Bounding H² instead of H: six Majorana fermions with seven couplings

The γᵢ are Hermitian, with γᵢγⱼ + γⱼγᵢ = 2δᵢⱼ, and act on 8 states, of both fermion parities. A string is a Hermitian product such as iγ₁γ₂, and squares to 1. Enclose the lowest eigenvalue E₀ of
  (a) H = iγ₁γ₃ − iγ₃γ₅ + γ₁γ₂γ₄γ₅ + γ₁γ₂γ₅γ₆ + γ₁γ₃γ₄γ₅ + γ₂γ₃γ₄γ₆ + γ₂γ₄γ₅γ₆
  (b) H = −iγ₁γ₃ + iγ₃γ₅ + 2γ₁γ₂γ₄γ₅ − 2γ₁γ₂γ₅γ₆ − γ₁γ₃γ₄γ₅ − γ₂γ₃γ₄γ₆ + 2γ₂γ₄γ₅γ₆
  (c) H = −2iγ₁γ₃ − iγ₃γ₅ − 2γ₁γ₂γ₄γ₅ − γ₁γ₂γ₅γ₆ − γ₁γ₃γ₄γ₅ + γ₂γ₃γ₄γ₆ + 3γ₂γ₄γ₅γ₆

Bounds are rounded outwards (lower ones down, upper ones up). Percentages come from the rounded numbers as printed.

(a) A sum Σ aP of mutually anticommuting strings squares to Σ a², so it is at least −√(Σ a²). Splitting the terms into such groups,
  iγ₁γ₃ − iγ₃γ₅ + γ₁γ₂γ₄γ₅ + γ₁γ₂γ₅γ₆ ≥ −√(1 + 1 + 1 + 1) = −2
  γ₂γ₃γ₄γ₆ + γ₂γ₄γ₅γ₆ ≥ −√(1 + 1) = −√2
  γ₁γ₃γ₄γ₅ ≥ −1
and E₀ ≥ −3 − √2 ≥ −4.4143.

In H², only commuting pairs leave cross terms:
  2(iγ₁γ₃)(γ₁γ₃γ₄γ₅) = −2iγ₄γ₅
  2(iγ₁γ₃)(γ₂γ₄γ₅γ₆) = −2iγ₁γ₂γ₃γ₄γ₅γ₆
  2(−iγ₃γ₅)(γ₁γ₃γ₄γ₅) = −2iγ₁γ₄
  2(γ₁γ₂γ₄γ₅)(γ₂γ₃γ₄γ₆) = −2γ₁γ₃γ₅γ₆
  2(γ₁γ₂γ₅γ₆)(γ₁γ₃γ₄γ₅) = 2γ₂γ₃γ₄γ₆
  2(γ₁γ₂γ₅γ₆)(γ₂γ₃γ₄γ₆) = 2γ₁γ₃γ₄γ₅
  2(γ₁γ₃γ₄γ₅)(γ₂γ₃γ₄γ₆) = 2γ₁γ₂γ₅γ₆
  2(γ₁γ₃γ₄γ₅)(γ₂γ₄γ₅γ₆) = 2γ₁γ₂γ₃γ₆
So H² = 7 − 2iγ₄γ₅ − 2iγ₁γ₂γ₃γ₄γ₅γ₆ + 2γ₁γ₂γ₃γ₆ − 2iγ₁γ₄ + 2γ₂γ₃γ₄γ₆ − 2γ₁γ₃γ₅γ₆ + 2γ₁γ₃γ₄γ₅ + 2γ₁γ₂γ₅γ₆. Shifting H cancels γ₂γ₃γ₄γ₆, γ₁γ₃γ₄γ₅ and γ₁γ₂γ₅γ₆: (H − 1)² = 8 − 2iγ₄γ₅ − 2iγ₁γ₂γ₃γ₄γ₅γ₆ − 2iγ₁γ₃ + 2γ₁γ₂γ₃γ₆ − 2iγ₁γ₄ − 2γ₂γ₄γ₅γ₆ + 2iγ₃γ₅ − 2γ₁γ₃γ₅γ₆ − 2γ₁γ₂γ₄γ₅.

Grouping again,
  −2iγ₁γ₄ − 2iγ₄γ₅ − 2γ₁γ₃γ₅γ₆ ≤ √(4 + 4 + 4) = 2√3
  2iγ₃γ₅ − 2γ₁γ₂γ₄γ₅ − 2γ₂γ₄γ₅γ₆ ≤ √(4 + 4 + 4) = 2√3
  −2iγ₁γ₃ + 2γ₁γ₂γ₃γ₆ − 2iγ₁γ₂γ₃γ₄γ₅γ₆ ≤ 6 (term by term)
Thus (H − 1)² ≤ 14 + 4√3 and E₀ ≥ −3.5748.

For an upper bound, start from the state with iγ₁γ₃ = iγ₄γ₅ = iγ₂γ₆ = −1. With c = cos θ and s = sin θ, U = exp(iθG/2) has U†PU = cP + i·sPG if P anticommutes with G. Apply U in turn for
  G = iγ₁γ₅, c₁ = 15/17, s₁ = 8/17
  G = iγ₂γ₃, c₂ = 24/25, s₂ = −7/25
Only products of the fixed strings have nonzero means in the starting state, so ⟨iγ₁γ₃⟩ = ⟨γ₂γ₄γ₅γ₆⟩ = −c₁c₂ = −72/85, ⟨iγ₃γ₅⟩ = s₁c₂ = 192/425, ⟨γ₁γ₂γ₄γ₅⟩ = s₂ = −7/25, ⟨γ₁γ₂γ₅γ₆⟩ = ⟨γ₂γ₃γ₄γ₆⟩ = 0, ⟨γ₁γ₃γ₄γ₅⟩ = −c₂ = −24/25. This gives ⟨H⟩ = −72/85 − 192/425 − 7/25 − 24/25 − 72/85 = −1439/425 ≤ −3.3858.

Hence −3.5748 ≤ E₀ ≤ −3.3858, a gap of 5.6% of the trial energy's depth below the spectrum's mean (at 0). Numerically (uncertified) E₀ ≈ −3.4495, so the lower bound has 66% of the slack.

(b) Grouping the terms,
  −iγ₁γ₃ − γ₂γ₃γ₄γ₆ ≥ −√(1 + 1) = −√2
  iγ₃γ₅ + 2γ₁γ₂γ₄γ₅ − 2γ₁γ₂γ₅γ₆ + 2γ₂γ₄γ₅γ₆ ≥ −√(1 + 4 + 4 + 4) = −√13
  −γ₁γ₃γ₄γ₅ ≥ −1
and E₀ ≥ −1 − √2 − √13 ≥ −6.0198.

The cross terms are
  2(−iγ₁γ₃)(−γ₁γ₃γ₄γ₅) = −2iγ₄γ₅
  2(−iγ₁γ₃)(2γ₂γ₄γ₅γ₆) = 4iγ₁γ₂γ₃γ₄γ₅γ₆
  2(iγ₃γ₅)(−γ₁γ₃γ₄γ₅) = −2iγ₁γ₄
  2(2γ₁γ₂γ₄γ₅)(−γ₂γ₃γ₄γ₆) = 4γ₁γ₃γ₅γ₆
  2(−2γ₁γ₂γ₅γ₆)(−γ₁γ₃γ₄γ₅) = 4γ₂γ₃γ₄γ₆
  2(−2γ₁γ₂γ₅γ₆)(−γ₂γ₃γ₄γ₆) = 4γ₁γ₃γ₄γ₅
  2(−γ₁γ₃γ₄γ₅)(−γ₂γ₃γ₄γ₆) = 2γ₁γ₂γ₅γ₆
  2(−γ₁γ₃γ₄γ₅)(2γ₂γ₄γ₅γ₆) = −4γ₁γ₂γ₃γ₆
So H² = 16 − 2iγ₄γ₅ + 4iγ₁γ₂γ₃γ₄γ₅γ₆ − 4γ₁γ₂γ₃γ₆ − 2iγ₁γ₄ + 4γ₂γ₃γ₄γ₆ + 4γ₁γ₃γ₅γ₆ + 4γ₁γ₃γ₄γ₅ + 2γ₁γ₂γ₅γ₆.

Grouping again,
  −2iγ₁γ₄ − 4γ₁γ₂γ₃γ₆ + 4γ₂γ₃γ₄γ₆ ≤ √(4 + 16 + 16) = 6
  −2iγ₄γ₅ + 2γ₁γ₂γ₅γ₆ ≤ √(4 + 4) = 2√2
  4γ₁γ₃γ₄γ₅ + 4γ₁γ₃γ₅γ₆ ≤ √(16 + 16) = 4√2
  4iγ₁γ₂γ₃γ₄γ₅γ₆ ≤ 4
Thus H² ≤ 26 + 6√2 and E₀ ≥ −5.8725.

For an upper bound, start from the state with iγ₁γ₃ = 1, iγ₄γ₅ = iγ₂γ₆ = −1. Apply U in turn for
  G = iγ₁γ₄, c₁ = 21/29, s₁ = −20/29
  G = iγ₂γ₃, c₂ = 12/13, s₂ = 5/13
  G = iγ₁γ₅, c₃ = 24/25, s₃ = 7/25
Then ⟨iγ₁γ₃⟩ = c₁c₂c₃ = 6048/9425, ⟨iγ₃γ₅⟩ = −c₁c₂s₃ = −1764/9425, ⟨γ₁γ₂γ₄γ₅⟩ = −s₂ = −5/13, ⟨γ₁γ₂γ₅γ₆⟩ = −s₁c₂ = 240/377, ⟨γ₁γ₃γ₄γ₅⟩ = c₂ = 12/13, ⟨γ₂γ₃γ₄γ₆⟩ = −s₁ = 20/29, ⟨γ₂γ₄γ₅γ₆⟩ = −c₁c₂c₃ = −6048/9425. This gives ⟨H⟩ = −6048/9425 − 1764/9425 + 2·(−5/13) − 2·(240/377) − 12/13 − 20/29 + 2·(−6048/9425) ≤ −5.7674.

Hence −5.8725 ≤ E₀ ≤ −5.7674, a gap of 1.8% of the trial energy's depth below the spectrum's mean (at 0). Numerically E₀ ≈ −5.7958, so the lower bound has 73% of the slack.

(c) Grouping the terms,
  −2iγ₁γ₃ + γ₂γ₃γ₄γ₆ ≥ −√(4 + 1) = −√5
  −iγ₃γ₅ − 2γ₁γ₂γ₄γ₅ − γ₁γ₂γ₅γ₆ + 3γ₂γ₄γ₅γ₆ ≥ −√(1 + 4 + 1 + 9) = −√15
  −γ₁γ₃γ₄γ₅ ≥ −1
and E₀ ≥ −1 − √5 − √15 ≥ −7.1091.

The cross terms are
  2(−2iγ₁γ₃)(−γ₁γ₃γ₄γ₅) = −4iγ₄γ₅
  2(−2iγ₁γ₃)(3γ₂γ₄γ₅γ₆) = 12iγ₁γ₂γ₃γ₄γ₅γ₆
  2(−iγ₃γ₅)(−γ₁γ₃γ₄γ₅) = 2iγ₁γ₄
  2(−2γ₁γ₂γ₄γ₅)(γ₂γ₃γ₄γ₆) = 4γ₁γ₃γ₅γ₆
  2(−γ₁γ₂γ₅γ₆)(−γ₁γ₃γ₄γ₅) = 2γ₂γ₃γ₄γ₆
  2(−γ₁γ₂γ₅γ₆)(γ₂γ₃γ₄γ₆) = −2γ₁γ₃γ₄γ₅
  2(−γ₁γ₃γ₄γ₅)(γ₂γ₃γ₄γ₆) = −2γ₁γ₂γ₅γ₆
  2(−γ₁γ₃γ₄γ₅)(3γ₂γ₄γ₅γ₆) = −6γ₁γ₂γ₃γ₆
So H² = 21 − 4iγ₄γ₅ + 12iγ₁γ₂γ₃γ₄γ₅γ₆ − 6γ₁γ₂γ₃γ₆ + 2iγ₁γ₄ + 2γ₂γ₃γ₄γ₆ + 4γ₁γ₃γ₅γ₆ − 2γ₁γ₃γ₄γ₅ − 2γ₁γ₂γ₅γ₆. Shifting H cancels γ₂γ₃γ₄γ₆, γ₁γ₃γ₄γ₅ and γ₁γ₂γ₅γ₆: (H − 1)² = 22 − 4iγ₄γ₅ + 12iγ₁γ₂γ₃γ₄γ₅γ₆ + 4iγ₁γ₃ − 6γ₁γ₂γ₃γ₆ + 2iγ₁γ₄ − 6γ₂γ₄γ₅γ₆ + 2iγ₃γ₅ + 4γ₁γ₃γ₅γ₆ + 4γ₁γ₂γ₄γ₅.

Grouping again,
  2iγ₁γ₄ − 6γ₁γ₂γ₃γ₆ + 4γ₁γ₃γ₅γ₆ ≤ √(4 + 36 + 16) = 2√14
  2iγ₃γ₅ + 4γ₁γ₂γ₄γ₅ − 6γ₂γ₄γ₅γ₆ ≤ √(4 + 16 + 36) = 2√14
  4iγ₁γ₃ − 4iγ₄γ₅ + 12iγ₁γ₂γ₃γ₄γ₅γ₆ ≤ 20 (term by term)
Thus (H − 1)² ≤ 42 + 4√14 and E₀ ≥ −6.5477.

For an upper bound, start from the state with iγ₁γ₃ = 1, iγ₄γ₅ = iγ₂γ₆ = −1. Apply U in turn for
  G = iγ₂γ₃, c₁ = 24/25, s₁ = −7/25
  G = iγ₁γ₅, c₂ = 40/41, s₂ = −9/41
Then ⟨iγ₁γ₃⟩ = c₁c₂ = 192/205, ⟨iγ₃γ₅⟩ = −c₁s₂ = 216/1025, ⟨γ₁γ₂γ₄γ₅⟩ = −s₁ = 7/25, ⟨γ₁γ₂γ₅γ₆⟩ = ⟨γ₂γ₃γ₄γ₆⟩ = 0, ⟨γ₁γ₃γ₄γ₅⟩ = c₁ = 24/25, ⟨γ₂γ₄γ₅γ₆⟩ = −c₁c₂ = −192/205. This gives ⟨H⟩ = −2·(192/205) − 216/1025 − 2·(7/25) − 24/25 + 3·(−192/205) = −6574/1025 ≤ −6.4136.

Hence −6.5477 ≤ E₀ ≤ −6.4136, a gap of 2.1% of the trial energy's depth below the spectrum's mean (at 0). Numerically E₀ ≈ −6.4772, so the lower bound has 53% of the slack.